Boundary terms in a cluster bound for the Hubbard model on the sawtooth chain at n = 2/3

Spin-½ electrons move on an infinite one-dimensional lattice with sites A and B in each cell. Each cell's bonds, with the far end's cell offset in brackets, are of two types:
  α (base): A–A(1), with t = 1
  β (teeth): A–B, B–A(1), with t = 2
Coordination numbers are 4 for A, and 2 for B.

  H = −Σ_bonds t T_ij + Σ_sites U d_i,

with T_ij = Σ_σ (c†_iσ c_jσ + h.c.), n_i = n_i↑ + n_i↓ and d_i = n_i↑ n_i↓. Here U = 4. There are n = 2/3 electrons per site, or 4/3 per cell, and e is the ground-state energy per site.

Take the cluster A0 B0 A1 B1 A2 B2, with sites numbered 1 to 6 in that order. Sites are named by position, so B1 is site B of cell 1. Which equalities between the means of equivalent operators raise its lower bound on e most, starting from equal weights?

Bounds are rounded outwards (lower ones down, upper ones up). Gaps and percentages come from the printed numbers.

Averaging a ground state over the lattice's symmetries keeps its energy and gives equivalent terms equal means. So if a cluster operator h has the same total coefficient, for each type of term, as one cell of H − μ Σ n_i, then 2e − (4/3)μ = ⟨h⟩, which is at least the lowest level λ of h over all sectors of particle number and Sᶻ. Each bound has its own best μ, and a cluster's means refer to a mixture of the lowest states of h with the right density. The cluster has the bonds α 13 35, β 12 23 34 45 56. Equal weights give
  h = −0.5(T_13 + T_35) − 0.8(T_12 + T_23 + T_34 + T_45 + T_56) + (4/3)(d_1 + d_2 + d_3 + d_4 + d_5 + d_6) − μ[(1/3)(n_1 + n_2 + n_3 + n_4 + n_5 + n_6)],
and e ≥ −2.4327 at μ ≈ 0.00. The largest sector has 400 states. Some of the means that should agree are (uncertified)
  d_1 0.069, d_3 0.089, d_5 0.123;
  d_2 0.099, d_4 0.052, d_6 0.027;
  T_13 1.010, T_35 0.655;
  T_12 1.369, T_23 1.136, T_34 0.840, T_45 1.283, T_56 1.176;
  n_1 0.668, n_3 0.687, n_5 0.799;
  n_2 0.752, n_4 0.587, n_6 0.507.

Upper bounds come from trial states. Uncorrelated sites, filled at random so as to minimize just the on-site terms, have energy 0. A Hartree–Fock state with no appreciable local spins and about equal densities on equivalent sites gives e ≤ −2.0690. Matrix-product states of bond dimension 16, 40 and 100 give e ≤ −2.1391, −2.1481 and −2.1498. A gap is the distance from a lower bound to −2.1498, relative to the energy 2.1498 gained over the uncorrelated sites.

If operators F and G are equivalent in the lattice, a multiple of F − G may be added to h, and the best one forces ⟨F⟩ = ⟨G⟩. We write S_i for the spin at i, X_ij = Σ_σ (c†_iσ c_jσ + h.c.) n_i,−σ, S_ij = ½ c†_i σ c_j + h.c. (σ being the Pauli matrices) and R_kij = c†_k↑ c†_k↓ (c_i↓ c_j↑ + c_j↓ c_i↑) + h.c. For the five types of operator whose means disagree most, among simple ones on up to three orbitals, imposing just the most violated relation gives
  T_46 − T_24, with mean 0.733: e ≥ −2.3723;
  n_2 T_45 − n_6 T_34, with mean 0.570: e ≥ −2.4004;
  T_12 − T_34, with mean 0.529: e ≥ −2.3833;
  n_5 T_46 − n_3 T_24, with mean 0.517: e ≥ −2.3664;
  n_2 T_46 − n_6 T_24, with mean 0.505: e ≥ −2.3824.
Each step below makes such trials and keeps the best, reoptimizing all coefficients. An arrow is a translation, and ~ another symmetry.
step | F | G | their sites | ⟨F⟩, ⟨G⟩ before | both after | lower bound | its rise as a share of the starting gap
1 | n_5 T_46 | n_3 T_24 | A2 B1 B2 → A1 B0 B1 | 0.389, −0.128 | 0.135 | −2.3664 | 23%
2 | n_5 T_14 | n_1 T_25 | A2 A0 B1 ~ A0 B0 A2 | 0.370, 0.011 | 0.172 | −2.3441 | 7.9%
3 | R_546 | R_324 | A2 B1 B2 → A1 B0 B1 | 0.388, 0.246 | 0.306 | −2.3307 | 4.7%
4 | X_15 | X_51 | A0 A2 ~ A2 A0 | −0.107, −0.223 | −0.173 | −2.3215 | 3.3%
5 | n_2 T_46 | n_6 T_24 | B0 B1 B2 ~ B2 B0 B1 | 0.469, 0.364 | 0.410 | −2.3183 | 1.1%
6 | n_5 T_12 | n_1 T_45 | A2 A0 B0 ~ A0 B1 A2 | 0.838, 0.710 | 0.782 | −2.3146 | 1.3%
7 | n_6 | n_2 | B2 → B0 | 0.682, 0.582 | 0.608 | −2.3114 | 1.1%
8 | X_21 | X_65 | B0 A0 → B2 A2 | 0.321, 0.221 | 0.291 | −2.3073 | 1.4%
9 | X_53 | X_35 | A2 A1 ~ A1 A2 | 0.271, 0.223 | 0.247 | −2.3042 | 1.1%
10 | R_635 | R_413 | B2 A1 A2 → B1 A0 A1 | 0.039, −0.004 | 0.015 | −2.3019 | 0.8%
11 | S_3·S_45 | S_1·S_23 | A1 B1 A2 → A0 B0 A1 | −0.178, −0.208 | −0.194 | −2.3011 | 0.3%
12 | n_2 T_34 | n_4 T_23 | B0 A1 B1 ~ B1 B0 A1 | 0.570, 0.511 | 0.550 | −2.2996 | 0.5%
13 | X_54 | X_56 | A2 B1 ~ A2 B2 | 0.396, 0.363 | 0.381 | −2.2987 | 0.3%
14 | n_4 T_36 | n_4 T_25 | B1 A1 B2 ~ B1 B0 A2 | −0.126, −0.162 | −0.147 | −2.2978 | 0.3%
15 | X_23 | X_65 | B0 A1 ~ B2 A2 | 0.304, 0.281 | 0.292 | −2.2969 | 0.3%

At step 3 the largest mismatch, 0.229 between n_5 T_23 and n_1 T_34, would have gained 0.0054, against 0.0134 for the one kept. Steps 1, 2, 3, 4, 5, 6, 8, 9, 10, 11, 12, 13, 14 and 15 bring in operators that h did not contain. Rounded to three decimals, the final certificate, at μ = −0.661, adds to h
  0.475(n_5 T_46 − n_3 T_24) + 0.157(n_5 T_14 − n_1 T_25) + 0.136(R_546 − R_324) + 0.337(X_15 − X_51) + 0.223(n_2 T_46 − n_6 T_24) + 0.127(n_5 T_12 − n_1 T_45) + 0.43(n_6 − n_2) + 0.052(X_21 − X_65) + 0.257(X_53 − X_35) + 0.164(R_635 − R_413) + 0.344(S_3·S_45 − S_1·S_23) + 0.123(n_2 T_34 − n_4 T_23) + 0.139(X_54 − X_56) + 0.116(n_4 T_36 − n_4 T_25) + 0.165(X_23 − X_65).
With 0, 1, 2, … electrons the lowest levels are about 0.00, −1.68, −3.36, −3.696, −3.713, −3.709, −3.42, −2.32, −0.94, 0.80, 2.92, 6.45, 10.64. The proved minimum gives e ≥ [−3.7126 − 0.661 × 4/3]/2 ≥ −2.2970. A separate certificate, not shown, has less rounded coefficients, and its own minimum over all particle numbers gives −2.2969.

Optimizing the weights of H's terms imposes 13 relations and gives −2.2955. Whole families, with P_ij = c†_i↑ c†_i↓ c_j↓ c_j↑ + h.c. and Y_ij = Σ_σ (c†_iσ c_jσ + h.c.)(n_i,−σ − n_j,−σ)², add to that:
family | more relations | lower bound | share of that gap closed
+ X_ij | 20 | −2.2933 | 1.5%
+ R_kij | 28 | −2.2933 | 1.5%
+ S_k·S_ij | 28 | −2.2935 | 1.4%
+ n_i d_j | 20 | −2.2939 | 1.1%
+ n_k T_ij | 28 | −2.2939 | 1.1%
+ d_k T_ij | 28 | −2.2941 | 1.0%
+ n_k S_i·S_j | 28 | −2.2941 | 1.0%
+ d_k S_i·S_j | 28 | −2.2942 | 0.9%
+ S_i·S_j | 8 | −2.2945 | 0.7%
+ P_ij | 8 | −2.2946 | 0.6%
+ Y_ij | 8 | −2.2948 | 0.5%
+ n_i n_j | 8 | −2.2948 | 0.5%
+ n_k n_i n_j | 8 | −2.2953 | 0.1%
+ d_i d_j | 8 | −2.2953 | 0.1%
+ the families on up to two orbitals together | 83 | −2.2933 | 1.5%
The first eight families' largest mismatches at the optimized weights are X_12 0.396 against X_56 0.366; R_645 0.150 against R_456 0.123; S_5·S_36 −0.159 against S_3·S_14 −0.173; n_6 d_5 0.017 against n_2 d_1 0.013; n_3 T_14 −0.173 against n_5 T_36 −0.190; d_4 T_56 0.035 against d_2 T_34 0.029; n_1 S_2·S_3 −0.056 against n_3 S_1·S_2 −0.063; d_1 S_2·S_3 −0.002 against d_3 S_1·S_2 −0.004.
The family T_ij, with three relations, gains next to nothing alone and has no row. The last row took 2 s from a warm start, and the 15 chosen relations reach 97% of its gain over their starting point.

The gap 0.1435 of the best bound splits among the terms of H by the difference of their uncertified means:
term | coefficient per site | mean in the bound | in the best trial state | part of the gap
d_i on A | 2 | 0.095 | 0.087 | −0.016
d_i on B | 2 | 0.055 | 0.059 | 0.008
T_ij on α bonds | −0.5 | 0.712 | 0.661 | 0.026
T_ij on β bonds | −2 | 1.119 | 1.056 | 0.126

Result: −2.2933 ≤ e ≤ −2.1498, a gap of 6.7%. The lower bound comes from adding the family X_ij, by a separate certificate that is not shown. The best mean-field energy found, −2.0690, is too high by 0.0808 to 0.2243.